Supersymmetric fermions on an open chain of five sites

Spinless fermions may not occupy both ends of a bond, and the bonds are 1–2, 2–3, 3–4, 4–5. Pᵢ projects on the states with all neighbours of i empty, and H = Σᵢ λᵢ²Pᵢ + Σ λᵢλⱼ(Pᵢc†ᵢcⱼPⱼ + h.c.), the second sum over bonds. Find the lowest eigenvalue E₀, and the particle numbers N at which it occurs, for
  (a) λ = (2, 2, 2, 1, 3)
  (b) λ = (1, 1, 2, 1, 1)
  (c) λ = (1, 2, 3, 2, 1)
  (d) λ = (1, 1, 1, 1, 1)

(a) Q = Σ λᵢcᵢPᵢ has Q² = 0 and QQ† + Q†Q = H. So H ≥ 0, and Q pairs every state of positive energy with one of the other parity. Counting configurations by N gives Witten's index 1 − 5 + 6 − 1 = 1, so E₀ = 0. With kets listing the occupied sites, created in ascending order, Q|i⟩ = λᵢ|∅⟩ and
  Q|13⟩ = −2|1⟩ + 2|3⟩; Q|14⟩ = −|1⟩ + 2|4⟩; Q|15⟩ = −3|1⟩ + 2|5⟩; Q|24⟩ = −|2⟩ + 2|4⟩; Q|25⟩ = −3|2⟩ + 2|5⟩; Q|35⟩ = −3|3⟩ + 2|5⟩
  Q|135⟩ = 3|13⟩ − 2|15⟩ + 2|35⟩
On N = 1 to 3, Q has the ranks 1, 4, 1, whatever the λ, as rescaling each ket by the product of its λᵢ shows. A sector has as many zero-energy states as configurations, minus the ranks of Q into it and out of it. At N = 2 the number of zero-energy states is 6 − 4 − 1 = 1, namely 6|13⟩ − 51|14⟩ + 13|15⟩ + 51|24⟩ − 17|25⟩ + 4|35⟩. On that state Q gives the coefficients −12 + 51 − 39 on |1⟩, −51 + 51 on |2⟩, 12 − 12 on |3⟩, −102 + 102 on |4⟩, 26 − 34 + 8 on |5⟩, and Q† gives 18 − 26 + 8 on |135⟩. All these sums vanish. So E₀ = 0, and it occurs only at N = 2.

(b) Now
  Q|13⟩ = −2|1⟩ + |3⟩; Q|14⟩ = −|1⟩ + |4⟩; Q|15⟩ = −|1⟩ + |5⟩; Q|24⟩ = −|2⟩ + |4⟩; Q|25⟩ = −|2⟩ + |5⟩; Q|35⟩ = −|3⟩ + 2|5⟩
  Q|135⟩ = |13⟩ − 2|15⟩ + |35⟩
On N = 1 to 3, Q has the ranks 1, 4, 1. At N = 2 the number of zero-energy states is 6 − 4 − 1 = 1, namely |13⟩ − 3|14⟩ + |15⟩ + 3|24⟩ − 3|25⟩ + |35⟩. On that state Q gives the coefficients −2 + 3 − 1 on |1⟩, −3 + 3 on |2⟩, 1 − 1 on |3⟩, −3 + 3 on |4⟩, 1 − 3 + 2 on |5⟩, and Q† gives 1 − 2 + 1 on |135⟩. All these sums vanish. So E₀ = 0, and it occurs only at N = 2.

(c) Now
  Q|13⟩ = −3|1⟩ + |3⟩; Q|14⟩ = −2|1⟩ + |4⟩; Q|15⟩ = −|1⟩ + |5⟩; Q|24⟩ = −2|2⟩ + 2|4⟩; Q|25⟩ = −|2⟩ + 2|5⟩; Q|35⟩ = −|3⟩ + 3|5⟩
  Q|135⟩ = |13⟩ − 3|15⟩ + |35⟩
On N = 1 to 3, Q has the ranks 1, 4, 1. At N = 2 the number of zero-energy states is 6 − 4 − 1 = 1, namely 12|13⟩ − 22|14⟩ + 8|15⟩ + 11|24⟩ − 22|25⟩ + 12|35⟩. On that state Q gives the coefficients −36 + 44 − 8 on |1⟩, −22 + 22 on |2⟩, 12 − 12 on |3⟩, −22 + 22 on |4⟩, 8 − 44 + 36 on |5⟩, and Q† gives 12 − 24 + 12 on |135⟩. All these sums vanish. So E₀ = 0, and it occurs only at N = 2.

(d) Now
  Q|13⟩ = −|1⟩ + |3⟩; Q|14⟩ = −|1⟩ + |4⟩; Q|15⟩ = −|1⟩ + |5⟩; Q|24⟩ = −|2⟩ + |4⟩; Q|25⟩ = −|2⟩ + |5⟩; Q|35⟩ = −|3⟩ + |5⟩
  Q|135⟩ = |13⟩ − |15⟩ + |35⟩
On N = 1 to 3, Q has the ranks 1, 4, 1. At N = 2 the number of zero-energy states is 6 − 4 − 1 = 1, namely |13⟩ − 3|14⟩ + 2|15⟩ + 3|24⟩ − 3|25⟩ + |35⟩. On that state Q gives the coefficients −1 + 3 − 2 on |1⟩, −3 + 3 on |2⟩, 1 − 1 on |3⟩, −3 + 3 on |4⟩, 2 − 3 + 1 on |5⟩, and Q† gives 1 − 2 + 1 on |135⟩. All these sums vanish. So E₀ = 0, and it occurs only at N = 2.